The 5fσ level of Be³⁺ beside an antiproton at R = 20 bohr

An electron in ℝ³ has H = −½Δ − 4/r_A + 1/r_B in atomic units, with A and B fixed 20 apart. In ξ = (r_A+r_B)/20 and η = (r_B−r_A)/20, 5fσ has axial angular momentum m = 0, one node in ξ and 3 nodes in η. We enclose the 5fσ eigenvalue E.

Bounds are rounded outwards (lower ones down, upper ones up). Gaps and percentages come from the printed numbers, unless stated otherwise.

At R = 0 the level is the 5f state of charge 3, at −9/50. At large R, 5fσ becomes A's n = 5 parabolic state with n₁ = 1, n₂ = 3, at −8/25. The multipole series −8/25 + 1/R + 15/(4R²) estimates −0.2606, without proof.

With E = −(1/200)p², 2r_Ar_B(H−E) splits into
X = −∂(ξ²−1)∂ + p²(ξ²−1) − 60ξ on ξ > 1 and Y = −∂(1−η²)∂ + p²(1−η²) − 100η on |η| < 1.
Let α be X's second eigenvalue, and β Y's fourth. Both grow with p, and they cancel at the p of 5fσ. So any p and λ with α ≥ λ ≥ −β prove E ≥ −(1/200)p², and the reverse inequalities prove the reverse.

For a lower bound take p = 8 and λ = −20, and put ν = 60/2p = 15/4 and x = 16(ξ−1). Expand in Laguerre functions, f = e^(−x/2) Σ cₖLₖ(x). X is the diagonal 32(k+1/2) − ν(ν−1) − 60, plus D†D with D = x d/dx + x/2 − 11/4. D†D is a sum of squares that link neighbouring k. Dropping the squares that reach k ≥ 3 can only lower X + 20. It leaves a diagonal tail ≥ 61.6 and this form, exact in the proof and rounded here:
−34.31c₀² − 2.313c₁² + 29.69c₂² + (2.75c₀ + c₁)² + (1.75c₁ + 2c₂)².
Gaussian elimination, here and below on the exact form, gives the pivots −26.8 (c₀), 2.03 (c₁), 27.7 (c₂). Each negative one counts an eigenvalue under λ, and with one negative pivot, α ≥ −20.

On series Σ (2l+1)uₗPₗ(η) of Legendre polynomials, Y − 20 has the form Σ [(2l+1)(l²+l−120)uₗ² + 100(l+1)(uₗ−uₗ₊₁)² + 64(l+1)(l+2)(uₗ−uₗ₊₂)²/(2l+3)]. Dropping the squares that reach l ≥ 11 leaves a tail ≥ 12 and this symmetric 11×11 band matrix:
l | diagonal | to l+1 | to l+2 | pivot
0 | 22.67 | −100 | −42.67 | 22.7
1 | 22.8 | −200 | −76.8 | −418
2 | 82.38 | −300 | −109.7 | 362
3 | 163.0 | −400 | −142.2 | 32.7
4 | 284.3 | −500 | −174.5 | −6478
5 | 459.0 | −600 | −206.8 | 836
6 | 699.5 | −700 | −238.9 | 366
7 | 1018 | −800 | −271.1 | −920
8 | 1426 | −900 | −303.2 | 3228
9 | 1601 | −1000 | – | 1602
10 | 1093 | – | – | 380
With 3 negative pivots, β ≥ 20 and E ≥ −(1/200)(8)² ≥ −0.320.

For an upper bound keep every square, but set the coefficients with k ≥ 3 or l ≥ 11 to zero, which can only raise α and β. At p = 7, λ = −26 and ν = 30/7, X + 26 gives
−34.08c₀² − 6.082c₁² + 21.92c₂² + (3.286c₀ + c₁)² + (2.286c₁ + 2c₂)² + (1.286c₂)²,
with pivots −23.3 (c₀), 0.606 (c₁), −6.89 (c₂), so α < −26. Y − 26 gives Σ [(2l+1)(l²+l−126)uₗ² + 100(l+1)(uₗ−uₗ₊₁)² + 49(l+1)(l+2)(uₗ−uₗ₊₂)²/(2l+3)]:
l | diagonal | to l+1 | to l+2 | pivot
0 | 6.667 | −100 | −32.67 | 6.67
1 | −13.2 | −200 | −58.8 | −1513
2 | 16.67 | −300 | −84 | 171
3 | 69.69 | −400 | −108.9 | −364
4 | 163.6 | −500 | −133.6 | 906
5 | 311.2 | −600 | −158.3 | 216
6 | 524.6 | −700 | −182.9 | −1452
7 | 815.8 | −800 | −207.5 | 1653
8 | 1197 | −900 | −232.1 | 963
9 | 1680 | −1000 | – | 653
10 | 2277 | – | – | −119
With 4 negative pivots, β < 26 and E < −0.245.

Keeping N Laguerre and L Legendre terms, and tuning p, gives these bounds on E. The spreads are the distances between the two bounds on α, and on β, at the true p.
N | L | α spread | β spread | lower | upper | gap/(−E) | time
0 | 0 | – | – | −3.06 | none | – | 7 ms
3 | 5 | 0.03 | 140 | −1.51 | −0.03 | 564% | 10 ms
3 | 7 | 0.03 | 94 | −0.909 | −0.133 | 296% | 10 ms
3 | 9 | 0.03 | 51 | −0.485 | −0.204 | 107% | 10 ms
3 | 11 | 0.03 | 10 | −0.292 | −0.246 | 18% | 8 ms
3 | 13 | 0.03 | 2 | −0.2696 | −0.2606 | 3.4% | 9 ms
3 | 15 | 0.03 | 0.08 | −0.26273 | −0.26224 | 0.19% | 10 ms
4 | 17 | 1×10⁻⁶ | 0.001 | −0.2623295 | −0.2623232 | 0.0024% | 10 ms
4 | 19 | 1×10⁻⁶ | 1×10⁻⁵ | −0.262324075 | −0.262324012 | 2.4×10⁻⁵% | 10 ms
The first row, with no squares, solves 6p + 30/p − 900/p² = 148. With long cuts but one whole group of squares omitted, the bound is −0.966 without 100(1−η) (268% too low), −0.693 without p²(1−η²) (164% too low) and −0.284 without D†D (8.3% too low). The estimate −0.2606 was 0.66% too high.

Uncertified, the eigenfunctions of X and Y for 5fσ have ⟨ξ⟩ = 1.231, ⟨ξ²⟩ = 1.548, ⟨η⟩ = 0.587 and ⟨η²⟩ = 0.417. So ⟨1/r_A⟩ = (1/10)(1.231 + 0.587)/(1.548 − 0.417) = 0.161, ⟨1/r_B⟩ = (1/10)(1.231 − 0.587)/(1.548 − 0.417) = 0.0569. Their unrounded values give ⟨−½Δ⟩ = 0.324 and, by the virial theorem, dE/dR = −0.0031.

Changing the number of ξ nodes from 1, cuts that reach a gap of 0.01% before rounding give:
level | ξ, η nodes | p | N | L | E
4fσ | 0, 3 | 9.3 | 3 | 18 | [−0.43605, −0.43602]
5fσ | 1, 3 | 7.2 | 4 | 17 | [−0.26233, −0.26232]
6fσ | 2, 3 | 5.9 | 5 | 16 | [−0.17266, −0.17265]
7fσ | 3, 3 | 4.9 | 6 | 15 | [−0.12150, −0.12148]
8fσ | 4, 3 | 4.2 | 7 | 15 | [−0.089894, −0.089889]
Written as −9/(2(n−δ)²), their midpoints have the quantum defects δ ≈ 0.787, 0.858, 0.895, 0.914 and 0.925.